Weighted clusters for the transverse-field Ising ferromagnet on a bond-depleted face-centred cubic lattice, J = (−1, −0.5, −1), h = 8

Spins 1/2 with Pauli matrices X, Y, Z sit on an infinite face-centred cubic lattice with 2/9 of its bonds removed. Its 3D cell has three sites (A, B1, B2), and B1(−1,0,0) is B1 shifted by (−1,0,0) cells. Each cell's 14 bonds form three symmetry classes:
class 1, J₁ = −1: A–B1, A–B1(−1,0,0), A–B1(0,−1,0), A–B1(−1,−1,0), A–B2, A–B2(−1,0,0), A–B2(0,−1,0), A–B2(−1,−1,0) (making sheets)
class 2, J₂ = −0.5: B1–B2(0,0,1), B1–B2(1,0,1), B1–B2(0,1,1), B1–B2(1,1,1) (making sheets)
class 3, J₃ = −1: A–A(1,0,0), A–A(0,1,0) (making sheets)
H = Σ J ZᵢZⱼ − h Σ Xᵢ counts each bond once, with h = 8. Bound the ground-state energy per site, e.

Bounds are rounded outwards (lower ones down, upper ones up). Gaps and percentages come from the printed numbers.

Let z₁, z₂, z₃ be the means of ⟨ZZ⟩ over each class and x(A), x(B) those of ⟨X⟩ over each letter's sites. Then e = −(8/3)z₁ − (2/3)z₂ − (2/3)z₃ − (8/3)x(A) − (16/3)x(B). A site's X term anticommutes with its half of its bonds, of norm 6 at an A site and 3 at a B site. Their squares add, so e ≥ −(1/3)√(8² + 6²) − (2/3)√(8² + 3²) ≥ −9.0294.

Any state bounds e from above. These repeat a unit along the given cell vectors, perhaps with commuting or disjoint gates on top, so that interval arithmetic can evaluate them on the infinite lattice.
optimized unit | repeated by | e ≤
three unentangled spins | (1,0,0) (0,1,0) (0,0,1) | −8.0247
three spins with 14 commuting gates exp(−iθSᶻSᶻ), one a bond, in local axes | (1,0,0) (0,1,0) (0,0,1) | −8.1293
one 15-site cluster | (2,1,0) (1,2,1) (1,−2,0) | −8.0782
one 12-site cluster joined by three 4-site gates | (2,−1,0) (1,0,1) (0,2,0) | −8.1086

For Anderson's cluster bound, spread one cell's total couplings, −8 for z₁, −2 for z₂, −2 for z₃, −8 for x(A) and −16 for x(B), over the matching terms in a cluster, to make an operator W. Averaged over its symmetry copies, ⟨W⟩ = 3e in the ground state, so e ≥ λ/3 for its lowest eigenvalue λ. The weights can be tuned, and other terms added with weights that cancel over equivalent places, since neither changes that average. These are five of 38 clusters tried with tuned weights, each the best trade-off of bound and simplicity in its size range, except II, picked as a weaker contrast:
I, a square with three of its 22 neighbours: A, B1, B2(0,0,1), B1(−1,−1,0), A(−1,−1,0), A(−1,0,0), A(0,−1,0)
II, a class-2 square with four of its 20 neighbours: B1, B2(0,0,1), B1(−1,0,0), B2(0,1,1), A, A(0,1,0), A(0,1,1), A(1,1,1)
III, B1 with its eight neighbours: B1, A, A(1,0,0), A(0,1,0), A(1,1,0), B2(0,0,1), B2(1,0,1), B2(0,1,1), B2(1,1,1)
IV, a square with six of its 21 neighbours: A, B1, B2(0,0,1), B1(−1,0,0), A(0,1,0), B2(0,1,1), A(1,0,0), A(−1,0,0), A(1,1,0), A(−1,1,0)
V, a class-3 bond with eight of its 18 neighbours and four further sites: A, A(1,0,0), B1, B2, B1(0,−1,0), B2(0,−1,0), A(0,1,0), A(0,−1,0), A(1,1,0), A(1,−1,0), B2(0,0,1), B1(0,−1,−1), B2(1,0,1), B1(−1,−1,−1)

The table has certified lower bounds on e, with the number of free weights in brackets. The gap is from a row's best bound to the best trial state's energy, relative to that energy's magnitude, 8.1293.
cluster | sites | bonds by class | equal weights | tuned weights | added pair terms | added three-site terms | gap | seconds
I | 7 | 5+2+4 | −8.5004 | −8.3261 (9) | −8.3240 (22) | −8.3240 (61) | 2.4% | 0.6
II | 8 | 8+4+2 | −8.4218 | none free | none free | none free | 3.6% | <0.1
III | 9 | 4+4+4 | −8.8830 | −8.2948 (1) | none free | none free | 2.0% | 0.4
IV | 10 | 8+4+7 | −8.4539 | −8.2712 (5) | −8.2660 (17) | −8.2659 (68) | 1.7% | 3
V | 14 | 16+8+7 | −8.4113 | −8.2417 (5) | −8.2361 (17) | not run | 1.3% | 24
On V, tuned weights close 60% of the gap from −8.4113 and added pair terms 2.0%. The 7 sites of I beat the 8 of II by 0.0978.

Number the sites of IV from 1 to 10. Each row's terms share its weight evenly.
for | terms | equal weight | mean in a ground state of that W | tuned weight
z₁ | 1–2, 1–4, 2–5, 4–5 | −4 | 0.360 | −4.8
z₁ | 2–7, 2–9, 4–8, 4–10 | −4 | 0.320 | −3.2
z₂ | 2–3, 2–6, 3–4, 4–6 | −2 | 0.098 | −2
z₃ | 1–5 | −2/7 | 0.423 | −0.6
z₃ | 1–7, 1–8, 5–9, 5–10 | −8/7 | 0.316 | −1.4
z₃ | 7–9, 8–10 | −4/7 | 0.283 | 0
x(A) | 1, 5 | −8/3 | 0.812 | −6.3
x(A) | 7, 8, 9, 10 | −16/3 | 0.901 | −1.7
x(B) | 2, 4 | −8 | 0.863 | −15
x(B) | 3, 6 | −8 | 0.991 | −1
Equal weights let x(B) be 0.863 on site 2 but 0.991 on the equivalent site 3. Tuning gives these two terms the weights −7.5 and −0.50, and both means become 0.950 in a mixture of the tuned W's lowest states. With these rounded weights, interval Cholesky factorization proves W ≥ −24.8143, so e ≥ −8.2715. The table's −8.2712 comes from a separate certificate, with the weights tuned to seven decimals.

The best lower bound is the table's entry for V with added pair terms, whose certificate isn't printed. So −8.2361 ≤ e ≤ −8.1293, which is 0.1046 to 0.2114 below the unentangled state's −8.0247. Quantum Monte Carlo on 1200 sites at temperature 1/10 gives an uncertified −8.1450 ± 0.0032, 85% of the way from the lower bound to the upper.
uncertified mean | optimum of cluster V | best trial state | difference × coefficient in e
z₁ | 0.1652 | 0.0731 | 0.2456
z₂ | 0.1187 | 0.0301 | 0.0591
z₃ | 0.2171 | 0.0836 | 0.0890
x(A) | 0.9213 | 0.9697 | −0.1291
x(B) | 0.9591 | 0.9886 | −0.1573
The last column adds up to 0.1073, which differs from cluster V's gap of 0.1068 owing to rounding.

Retuning cluster IV, without added terms, at other values of h gives these bounds, beside some of its uncertified means:
h | e ≥ | x(A) | x(B)
2 | −4.2767 | 0.17 | 0.33
4 | −5.0970 | 0.40 | 0.62
6 | −6.4763 | 0.76 | 0.86
10 | −10.1919 | 0.97 | 0.97
12 | −12.1498 | 0.98 | 0.98
16 | −16.1050 | 0.99 | 0.99
Used as a trial state at another h, the original ground state has energy e + (−(1/3)x(A) − (2/3)x(B))(h − 8), which can't be below that row's bound. Since e ≤ −8.1293, h = 16 gives (1/3)x(A) + (2/3)x(B) ≤ (−16.1050 + 8.1293)/(−8) ≤ 0.997 and h = 6 gives (1/3)x(A) + (2/3)x(B) ≥ (−6.4763 + 8.1293)/2 ≥ 0.826.